Pairing of 30 active spin-½ fermions in momentum shells of a periodic square: quasi-spin bounds

The model keeps six levels at ε = 0, 1, 2, 4, 5, 8 (in model units), with room for Ω = 1, 4, 4, 4, 8, 4 time-reversed pairs. All 30 spin-½ fermions are paired (seniority 0). With p_j pairs in level j, and S₊ = Σ S_j₊ creating a pair in any state,
H = 2 p₂ + 4 p₃ + 8 p₄ + 10 p₅ + 16 p₆ − G S₊S₋, G = 0.8.
Bound the lowest energy E in this sector.

Bounds are rounded outwards (lower ones down, upper ones up), and the terms that go into them to the safe side. Gaps come from the printed numbers, unless stated otherwise.

The levels are quasi-spins 1/2, 2, 2, 2, 4, 2, with S_j₊S_j₋ = p_j(Ω_j − p_j + 1). The Fermi sea p = (1, 4, 4, 4, 2, 0) gives E ≤ 76 − 0.8·(1·1 + 4·1 + 4·1 + 4·1 + 2·7) = 54.4. The total quasi-spin is ≤ 25/2, so its Casimir gives S₊S₋ ≤ 15·11 = 165 and E ≥ 76 − 0.8·165 = −56. The state φ that attains 165 fills each level to 3/5, and has energy (3/5)·200 − 132 ≤ −12.0.

Cauchy–Schwarz. Here the hole ordering S₊S₋ = S₋S₊ + 5 does better. With weights w = 0.05, 0.14, 0.14, 0.18, 0.31, 0.18 of sum 1, S₋S₊ ≤ Σ S_j₋S_j₊/w_j, so H ≥ Σ f_j(p_j) − 4 with convex f_j:
f₁ = −(0.8/0.05)(p + 1)(1 − p), increments 16.0
f₂ = 2 p − (0.8/0.14)(p + 1)(4 − p), increments −9.4, 2.0, 13.4, 24.9
f₃ = 4 p − (0.8/0.14)(p + 1)(4 − p), increments −7.4, 4.0, 15.4, 26.9
f₄ = 8 p − (0.8/0.18)(p + 1)(4 − p), increments −0.9, 8.0, 16.9, 25.8
f₅ = 10 p − (0.8/0.31)(p + 1)(8 − p), increments −5.5, −0.3, 4.8, 10.0, 15.2, 20.3, 25.5, 30.6
f₆ = 16 p − (0.8/0.18)(p + 1)(4 − p), increments 7.1, 16.0, 24.9, 33.8
The 15 smallest increments end at 16.0 (next: 16.0) and give p = (1, 3, 3, 2, 5, 1), so E ≥ 0 − 16.86 − 10.86 − 10.67 + 3.54 − 10.67 − 4 ≥ −49.6.

Pair vibrations (RPA). Close the lowest four levels, with 13 pairs and energy 56. Let b = S_j₋/√Ω_j above and S_j₊/√Ω_j below. Then b†b is at most the number of excitations and [b, b†] ≤ 1, so Bogoliubov's sum of squares for true bosons, if stable, still bounds H from below. Give the bosons the coupling 0.071, and bound the other 0.729 of G by the Casimir. The modes solve
1/z + 4/(z − 2) + 4/(z − 4) + 4/(z − 8) + 8/(10 − z) + 4/(16 − z) = 1/0.071.
At z = 9 the left side is at most 0.12 + 0.58 + 0.80 + 4.00 + 8.00 + 0.58 < 1/0.071, so this chemical potential is stable, and the roots below that are ≤ 0.07, 2.27, 4.35 and 8.68. Their shifts from the closed levels give the zero-point energy, and the two extra pairs count at the chemical potential, so E ≥ 56 + 2·9 − (0.07 − 0) − (2.27 − 2) − (4.35 − 4) − (8.68 − 8) − 0.729·165 ≥ −47.7.

Two-level pieces. Write H as a sum of five pieces, each with one step of the spectrum and a share of G, so that E is at least the sum of their minima. With q pairs above level k, a piece is tridiagonal in q, for two quasi-spins that Perron–Frobenius makes maximal.
k | piece | quasi-spins | q | lowest ≥
1 | 2 q − 0.008 S₊S₋ | 1/2, 12 | 14 to 15 | 26.75
2 | 2 q − 0.088 S₊S₋ | 5/2, 10 | 10 to 15 | 7.97
3 | 4 q − 0.256 S₊S₋ | 9/2, 8 | 6 to 15 | −7.26
4 | 2 q − 0.144 S₊S₋ | 13/2, 6 | 2 to 12 | −11.10
5 | 6 q − 0.304 S₊S₋ | 21/2, 2 | 0 to 4 | −39.88
Piece 1 has diagonal (26.76, 28.8) and off-diagonal −0.008·(√150). Shifted by −26.75, its pivots are 0.0100, 1.1 > 0.
Piece 2 has diagonal (9.88, 11.616, 13.704, 16.144, 18.936, 22.08) and off-diagonal −0.088·(√550, √864, √936, 28, √450). Shifted by −7.97, its pivots are 1.91, 1.42, 1.01, 0.990, 4.84, 13 > 0.
Piece 5 has diagonal (−31.92, −29.264, −25.392, −20.304, −14) and off-diagonal −0.304·(√420, √672, √702, √480). Shifted by 39.88, its pivots are 7.96, 5.74, 3.67, 1.89, 2.4 > 0.
Summing all five, E ≥ −23.52.

Barta. No off-diagonal element of H is positive, so E is at least the least local energy Hψ/ψ of any ψ > 0. With the amplitude Π x_j^p_j on each placement of the 15 pairs, Hψ/ψ = Σ 2ε_j p_j − G[15 + (Σ p_j/x_j)(Σ (Ω_j − p_j) x_j)]. For x = 1, 0.924, 0.853, 0.724, 0.645, 0.466, the five lowest of the 932 fillings p and the highest are
(0, 3, 0, 0, 8, 4): 150 − 0.8·(15 + 24.234·8.232) ≥ −21.60
(1, 2, 0, 0, 8, 4): 148 − 0.8·(15 + 24.152·8.156) ≥ −21.59
(0, 2, 1, 0, 8, 4): 152 − 0.8·(15 + 24.324·8.303) ≥ −21.57
(0, 0, 0, 3, 8, 4): 168 − 0.8·(15 + 25.131·8.832) ≥ −21.57
(0, 1, 2, 0, 8, 4): 154 − 0.8·(15 + 24.414·8.374) ≥ −21.56
(0, 0, 3, 4, 8, 0): 124 − 0.8·(15 + 21.445·7.413) ≥ −15.18
So E ≥ −21.60.

The projected BCS state (S₁₊ + 0.91 S₂₊ + 0.83 S₃₊ + 0.68 S₄₊ + 0.62 S₅₊ + 0.45 S₆₊)¹⁵|0⟩/15! has a squared norm of about 58.5, the t¹⁵ coefficient of (1 + t) (1 + 0.8281 t)⁴ (1 + 0.6889 t)⁴ (1 + 0.4624 t)⁴ (1 + 0.3844 t)⁸ (1 + 0.2025 t)⁴. It has ⟨p⟩ ≈ 0.774, 2.95, 2.80, 2.42, 4.47, 1.57 and, from unrounded values, Σ 2ε_j⟨p_j⟩ ≤ 106.4367 and ⟨S₊S₋⟩ ≥ 156.7146, so E ≤ 106.4367 − 0.8·156.7146 ≤ −18.934. Barta's least and greatest local energies Hψ/ψ for a converged ψ > 0 (932 components, 40 ms) give −18.942 ≤ E ≤ −18.941, with ⟨p⟩ ≈ 0.774, 2.96, 2.81, 2.43, 4.45, 1.58. That upper bound is a gain of 73.341 on the sea, of which this projected state misses 0.0095%.

The column G = 0.8 gives the gap from each lower bound above to −18.941, as a share of that gain. The other two use their own gains, and retuned, unrounded bounds.
method | G = 0.2 | G = 0.8 | G = 3.2 | time
Casimir | 350% | 51% | 11% | <1 ms
Cauchy–Schwarz | 109% | 42% | 33% | 0.1 s
bosons | 213% | 39% | 8.5% | 0.2 s
two-level pieces | 95% | 6.2% | 0.34% | 0.1 s
Barta | 50% | 3.6% | 0.19% | 60 ms